Bounds on the magnetization curve of the spin-1 Heisenberg antiferromagnet on the frustrated bilayer honeycomb lattice, J = (1/4, 1, 1/4)

Spins 1 sit on the infinite frustrated bilayer honeycomb lattice. Its 2D cell has four sites (A1 to A4), and A4(−1,0) is A4 shifted by (−1,0) cells. Each cell's 14 bonds form three symmetry classes:
class 1, J₁ = 1/4: A1–A4, A1–A4(−1,0), A1–A4(0,−1), A2–A3, A2–A3(1,0), A2–A3(0,1) (in a layer, making separate nets)
class 2, J₂ = 1: A1–A3, A2–A4 (rungs, making dimers)
class 3, J₃ = 1/4: A1–A2, A1–A2(−1,0), A1–A2(0,−1), A3–A4, A3–A4(−1,0), A3–A4(0,−1) (diagonals between the layers, making separate nets)
H = Σ J Sᵢ·Sⱼ − h Σ Sᶻᵢ counts each bond once, with ħ = 1. Bound the ground-state energy per site e at every h ≥ 0, and the field h* at which all spins become polarized.

Decimal bounds and ranges are rounded outwards (lower ends down, upper ends up). Nonzero gaps come from the rounded bounds.

Let c₁, c₂, c₃ be the mean of ⟨S·S⟩ over each class, and m that of ⟨Sᶻ⟩. Then e = (3/8)c₁ + (1/2)c₂ + (3/8)c₃ − hm. A piece with total spin T has Tᶻ ≤ T, so any rising line under its levels, plotted against T, is an operator inequality in Tᶻ. Averaged over the piece's symmetry copies, it holds for these means in any state. S₁, S₂, … are a piece's spins as listed, and a sum of spins shares its letter with its quantum number.

The bond A1–A4 has levels −2, −1, 1 at T = 0, 1, 2, so c₁ ≥ max[−2, 2m − 2, 4m − 3].
The bond A1–A3 likewise gives c₂ ≥ max[−2, 2m − 2, 4m − 3].
The bond A1–A2 likewise gives c₃ ≥ max[−2, 2m − 2, 4m − 3].
(a) On the tetrahedron {A1, A2, A3, A4}, T = S₁+S₂+S₃+S₄ gives S₁·S₂ + S₁·S₃ + S₁·S₄ + S₂·S₃ + S₂·S₄ + S₃·S₄ = (1/2)T(T+1) − 4. Its lowest level for each T is −4, −3, −1, 2, 6 at T = 0, 1, 2, 3, 4, and Tᶻ averages to 4m. So
  2c₁ + 2c₂ + 2c₃ ≥ max[−4, 4m − 4, 8m − 5, 12m − 7, 16m − 10].

Minimizing e under these, with c₁ ≤ 1, c₂ ≤ 1, c₃ ≤ 1 and |m| ≤ 1, gives a broken line:
h | optimal c₁, c₂, c₃ | optimal m | e ≥
0 to 1 | 1, −2, −1 | 0 | −1
1 to 7/4 | 1, −3/2, −1 | 1/4 | −3/4 − (1/4)h
7/4 to 11/4 | 1, −1, −1/2 | 1/2 | −5/16 − (1/2)h
11/4 to 7/2 | 1, 0, 0 | 3/4 | 3/8 − (3/4)h
above 7/2 | 1, 1, 1 | 1 | 5/4 − h
As e is concave in h, and its slope is at least −1, only the corners need proof, each by a positive combination of the inequalities:
  h = 0: e = (1/8)c₂ + (3/8)(c₁ + c₂ + c₃) ≥ −1/4 − 3/4 = −1
  h = 1: e = (1/8)(c₂ − 2m) + (3/8)(c₁ + c₂ + c₃ − 2m) ≥ −1/4 − 3/4 = −1
  h = 7/4: e = (1/8)(c₂ − 2m) + (3/8)(c₁ + c₂ + c₃ − 4m) ≥ −1/4 − 15/16 = −19/16
  h = 11/4: e = (1/8)(c₂ − 4m) + (3/8)(c₁ + c₂ + c₃ − 6m) ≥ −3/8 − 21/16 = −27/16
  h = 7/2: e = (1/8)(c₂ − 4m) + (3/8)(c₁ + c₂ + c₃ − 8m) ≥ −3/8 − 15/8 = −9/4

Trial states give upper bounds. In the cone state the spins have azimuth 0° at A1, 0° at A2, 180° at A3, 180° at A4 in every cell, and one polar angle θ. So e ≤ −(1/2) sin²θ + (5/4) cos²θ − h cos θ, which is least at cos θ = (2/7)h, up to 1.
State 1 has each class-2 bond at its lowest level with T = Tᶻ = 0: c₁ = 0, c₂ = −2, c₃ = 0 and m = 0, so e ≤ −1.
State 2 has each class-2 bond at its lowest level with T = Tᶻ = 1: c₁ = 1/4, c₂ = −1, c₃ = 1/4 and m = 1/2, so e ≤ −5/16 − (1/2)h.
State 3 has all spins up: c₁ = 1, c₂ = 1, c₃ = 1 and m = 1, so e ≤ 5/4 − h.

The pieces are added one at a time below. Gaps are relative to 1.000, the size of the trial energy at h = 0. The last column is what the inequalities allow once e is at most the trial energy, before that is rounded.
h | e ≥ from bonds | with (a) | e ≤ | gap | m over its saturated value
0 | −2.500 | −1.000 | −1.000 (state 1) | 0% | ≤ 0.00
0.5 | −2.500 | −1.000 | −1.000 (state 1) | 0% | ≤ 0.00
1 | −2.500 | −1.000 | −1.000 (state 1) | 0% | ≤ 0.25
1.5 | −2.500 | −1.125 | −1.062 (state 2) | 6.3% | 0.12 to 0.50
2 | −2.500 | −1.313 | −1.312 (state 2) | 0% (both are −21/16) | 1/2
2.5 | −2.500 | −1.563 | −1.562 (state 2) | 0% (both are −25/16) | 1/2
3 | −2.750 | −1.875 | −1.812 (state 2) | 6.3% | 0.50 to 0.88

For 0 < h < 1 the lower bound meets state 1, which proves a magnetization plateau at m = 0. For 7/4 < h < 11/4 the lower bound meets state 2, which proves a magnetization plateau at m = 1/2, or 1/2 of saturation. Above h = 7/2 the lower bound equals the polarized state's energy, so h* ≤ 7/2 = 3.5. The cone is lower than that state up to h = 7/2. So h* = 7/2 exactly.